Temple's bound with a proved gap for a 16-site piece of the square lattice in the Hubbard model

The sites, with one orbital each, lie on a square grid:

         1   2   3   4
 5   6   7   8   9  10
    11          12
    13  14  15  16

The 19 nearest-neighbour bonds are 1–2–3–4, 5–6–7–8–9–10, 13–14–15–16, 1–7, 2–8, 3–9, 4–10, 6–11, 9–12, 11–13 and 12–16. The Hamiltonian is H = −Σ tᵢⱼhᵢⱼ + U Σ nᵢ↑nᵢ↓, where hᵢⱼ = Σσ (c†ᵢσ cⱼσ + h.c.) hops along a bond. The hopping tᵢⱼ is 0.3 on the diagonals 1–6, 1–8, 2–7, 2–9, 3–8, 3–10, 4–9, 5–11, 7–11, 8–12, 10–12, 11–14 and 12–15, and 1 on the other bonds, with U = 3.

With four electrons and total spin 0, this finite lattice model has 5,440 multiplets, with energies E₀ ≤ E₁ ≤ …. We bound E₀ from both sides, using only products of the Hamiltonian with vectors.

Bounds are rounded outwards: lower ones (including Temple's ρ) down, and upper ones (the mean energies) up. Differences and percentages come from the printed numbers.

Temple's inequality says that a state with mean energy m and variance σ² gives E₀ ≥ m − σ²/(ρ − m), provided that m < ρ ≤ E₁. It follows from ⟨(H − E₀)(H − ρ)⟩ ≥ 0. A Ritz value for E₁ is an upper bound, so it can't serve as ρ. But the repulsion is positive, so no level Eⱼ falls as U grows, and at U = 0 all are known. The one-electron levels are −3.315, −2.366, −1.979, −1.449, −1.072, −0.448, −0.144, 0.167, 0.424, 0.852, 0.944, 1.320, 1.409, 1.712, 1.750 and 2.195. Listing their occupations from the lowest up, the free singlets begin:

level | occupations | energy
E₀ | 22 | −11.362
E₁ | 211 | −10.975
E₂ | 202 | −10.588
E₃ | 2101 | −10.445
E₄ | 21001 | −10.068
E₅ | 2011 | −10.058

The free E₁ gives ρ = −10.976, but at U = 3 the best trial state has m = −10.651179, which is above it. So start from E₃ ≥ −10.446 and raise U in steps, with the start and the steps planned from the numerical low spectrum up to the final U. Eⱼ ≥ x means that at most j levels lie below x, so finding i of them in a window under x leaves at most j − i below the window, there and at all larger U. Residuals verify each value to 10⁻⁴ (0.07 s in all, without the planning).

U | known | eigenvalues found below that | conclusion
0.45 | E₃ ≥ −10.446 | −10.4568 | E₂ ≥ −10.457
2.9 | E₂ ≥ −10.457 | −10.4613 | E₁ ≥ −10.462

So ρ = −10.462 is valid at U = 3, whereas such a chain from E₂ is estimated to end near −10.60. The trial states are Lanczos vectors grown from the free ground singlet, which has Σ⟨nᵢ↑nᵢ↓⟩ = 0.0160 + 0.0212 + 0.0346 + 0.0115 + 0.0041 + 0.0579 + 0.0532 + 0.0290 + 0.0677 + 0.0174 + 0.0273 + 0.0056 + 0.0032 + 0.0007 + 0.00001 + 0.0001 ≈ 0.3495, and so m ≈ −11.362 + 3×0.3495. The tridiagonal matrix begins with −10.31, −1.53, −1.06, 2.82, −1.11 on its diagonal and 1.58, 2.80, 6.49, 5.29 beside it. Lehmann's bound is Temple's for the vector of the same Krylov space that makes it highest. Widths are shares of the 0.338 that m gains in all.

Lanczos steps | m ≥ E₀ | σ² | ρ − m | Temple | width | Lehmann | width
0 | −10.313 | 2.50 | −0.149 | no bound | – | no bound | –
1 | −10.58939 | 0.2319 | 0.12739 | −12.41 | 539% | −12.29 | 503%
2 | −10.615 | 0.127 | 0.153 | −11.45 | 247% | −11.15 | 158%
3 | −10.630 | 0.0472 | 0.168 | −10.92 | 86% | −10.81 | 53%
4 | −10.638 | 0.0268 | 0.176 | −10.80 | 48% | −10.718 | 24%
6 | −10.644 | 0.00913 | 0.182 | −10.695 | 15% | −10.667 | 6.8%
8 | −10.6472 | 0.00452 | 0.1852 | −10.672 | 7.3% | −10.6554 | 2.4%
10 | −10.6487 | 0.00329 | 0.1867 | −10.667 | 5.4% | −10.6526 | 1.2%
12 | −10.6498 | 0.00237 | 0.1878 | −10.663 | 3.9% | −10.6517 | 0.56%
15 | −10.65077 | 0.000893 | 0.18877 | −10.6556 | 1.4% | −10.65132 | 0.16%
20 | −10.651165 | 0.000060 | 0.189165 | −10.65149 | 0.096% | −10.651222 | 0.017%
25 | −10.651179 | 0.00000085 | 0.189179 | −10.651184 | 0.0015% | −10.651182 | 0.00089%

Taking E₀ ≈ −10.651179, after four steps the upper bound is off by 0.013 and Temple's by 0.15. The inequality allows the admixed states to sit at ρ, 0.189 above E₀, while their typical excitation energy σ²/(m − E₀) is 0.0268/0.013 ≈ 2.1. The numerical E₁ ≈ −10.450 in place of ρ would narrow Temple's last bracket by a factor of 1.06. Temple's last bound is −10.651184, and Lehmann's best gives −10.651182 ≤ E₀ ≤ −10.651179. This singlet is nondegenerate, with the next at least 0.189179 higher.